Stretching zero-point energy of chloro(ethyl)silane

Consider the 7 bonds to hydrogen of chloro(ethyl)silane (SMILES CC[SiH2]Cl), with the dihedral Cl–Si–C–C near 180°, leaving out all other motion: 1 and 2 are Si–H (1.490 Å, a = 1.48 Å⁻¹); 3 and 4 are C–H (1.104 Å, a = 1.95 Å⁻¹); 5 is C–H (1.102 Å, a = 1.94 Å⁻¹); 6 and 7 are C–H (1.103 Å, a = 1.94 Å⁻¹). With Δrᵢ a bond's extension and aᵢ its Morse parameter, let xᵢ = aᵢΔrᵢ ∈ ℝ, pᵢ = −i∂/∂xᵢ and yᵢ = 1 − exp(−xᵢ). Wilson's kinetic matrix and B3LYP/def2-SVP force constants, rounded and without couplings under 0.4%, give symmetric matrices g and f. In cm⁻¹, H = p·gp + y·fy, with

p·gp = 38(p₁² + p₂²) + 68.9(p₃² + p₄²) + 68.2(p₅² + p₆² + p₇²) − 0.86p₁p₂ − 2.9p₃p₄ − 3.1(p₅p₆ + p₅p₇) − 3.2p₆p₇,
y·fy = 32900(y₁² + y₂²) + 34300(y₃² + y₄²) + 35100y₅² + 35000(y₆² + y₇²) + 650y₁y₂ + 370y₃y₄ + 420(y₅y₆ + y₅y₇) + 380y₆y₇.

Bound its lowest eigenvalue E. All claims are about this model, not about experiment.

Bounds, including any figure marked "at least", are rounded outwards (lower ones down, upper ones up); within lower bounds, ε and d·η/2 are rounded up, and the bonds' energies down. The percentages below come from the printed numbers.

Uncoupled, each bond would be a Morse oscillator with energy √(gᵢᵢfᵢᵢ) − gᵢᵢ/4, in all 2·1108.6234 + 2·1520.0681 + 1530.1475 + 2·1527.9419 = 9843.4143. Since |2gᵢⱼpᵢpⱼ| ≤ ε(gᵢᵢpᵢ² + gⱼⱼpⱼ²) for ε = |gᵢⱼ|/√(gᵢᵢgⱼⱼ), and likewise for f, paying for the cross terms leaves the shares (0.988, 0.988, 0.978, 0.978, 0.954, 0.953, 0.953) of the gᵢᵢ and (0.99, 0.99, 0.994, 0.994, 0.988, 0.988, 0.988) of the fᵢᵢ. So E ≥ 2·1096.43 + 2·1498.87 + 1485.83 + 2·1482.92 = 9642.27, and with one quantum in bond 1 the next level is at least 11778.83.

Completing a square with any vector field F(x) gives p·gp ≥ div F − F·g⁻¹F. Take F = N(y − η) for a matrix N with diagonal d, so that div F = Σdᵢ(1 − yᵢ), and put η = f⁻¹d/2. What remains is a quadratic form, and

E ≥ tr N − d·η/2 whenever f − Nᵀg⁻¹N ⪰ 0.

For N = diag(1117.2, 1117.2, 1525.1, 1525.1, 1520.6, 1517.5, 1517.5) that matrix has the pivots 50.1, 6.55, 527, 2.47, 1160, 909, 0.835, and E ≥ 9840.2 − 101.31. The choice N = √(gf) makes the matrix vanish. Its trace is half the sum of the harmonic frequencies 2234.5, 2237.7, 3037.0, 3050.3, 3098.4, 3117.5, 3117.9, which before their rounding is at least 9946.6515. It has d = (1118.06, 1118.06, 1537.16, 1537.16, 1546.88, 1544.67, 1544.67) and η = (0.0168, 0.0168, 0.0223, 0.0223, 0.0218, 0.0218, 0.0218), whose unrounded values give d·η/2 ≤ 103.6132.

From above, take the product of exp(−bᵢ(1 − mᵢ)xᵢ + bᵢyᵢ), with b = (29.42, 29.42, 22.31, 22.31, 22.69, 22.65, 22.65) and means ⟨y⟩ = m = (0.0168, 0.0168, 0.0223, 0.0223, 0.0218, 0.0218, 0.0218). Its energy is 4869.98 (kinetic) + 4870.82 (variances) + 103.58 (m·fm). Ritz's method multiplies it by polynomials in y. Each distance below is to the best opposite bound, 9843.048209 or 9843.048211, relative to the anharmonic correction 103.6132.

method | bound | distance | time
N diagonal | ≥ 9738.89 | 101% | 30 ms
N on bonds that meet (17 entries) | ≥ 9843.0383 | 0.0096% | 30 ms
N full (49 entries) | ≥ 9843.0383 | 0.0096% | 6 ms
degree 0 (1 function) | ≤ 9844.4 | 1.3% | 40 ms
degree 2 (36 functions) | ≤ 9843.069 | 0.020% | 40 ms
degree 4 (330 functions) | ≤ 9843.048241 | 3.1×10⁻⁵% | 60 ms
degree 6 (1716 functions) | ≤ 9843.048211 | 1.9×10⁻⁶% | 90 ms

Temple's inequality, with the variance 0.001907 at degree 6 and the next level's bound 11778.83, gives E ≥ 9843.048209. That beats the full N. So 9843.048209 ≤ E ≤ 9843.048211 for chloro(ethyl)silane, and the uncoupled value is too high by at least 0.36.

Forcing some entries of N to zero, and maximizing its trace again, shows what the 5 kinds of pair with the largest |NᵢⱼNⱼᵢ| are worth; the loss is the fall in the lower bound. Couplings are relative to the geometric mean of the diagonal, and the correlation of the y's is the Ritz state's.

pairs | bonds | in g | in f | correlation | loss
(6,7) | C–H, C–H | −0.023 | 0.005 | −0.014 | 27
(5,6) (5,7) | C–H, C–H | −0.023 | 0.006 | −0.014 | 36
(3,4) | C–H, C–H | −0.021 | 0.005 | −0.013 | 24
(1,2) | Si–H, Si–H | −0.011 | 0.010 | −0.011 | 1.6
(1,3) (2,4) | Si–H, C–H | 0 | 0 | 0.000 | <0.3

For other masses, recalculate the full N, and the Ritz value at degree 6 with b and m adapted to the new g. A deuteron on bond 1 makes g₁₁ = 19.69 and 9534.2733 ≤ E ≤ 9534.2833. A deuteron on bond 3 makes g₃₃ = 37.12 and 9441.901 ≤ E ≤ 9441.913. A deuteron on bond 5 makes g₅₅ = 36.75 and 9439.085 ≤ E ≤ 9439.097. A deuteron on bond 6 makes g₆₆ = 36.75 and 9439.670 ≤ E ≤ 9439.682. In this model deuterium therefore prefers bond 5 (C–H), by at least 0.57 cm⁻¹.

Gaps and ratios use the printed bounds unless stated. Intermediate decimals and uncertified values are each rounded from full precision. The final lower bound is from Temple's inequality.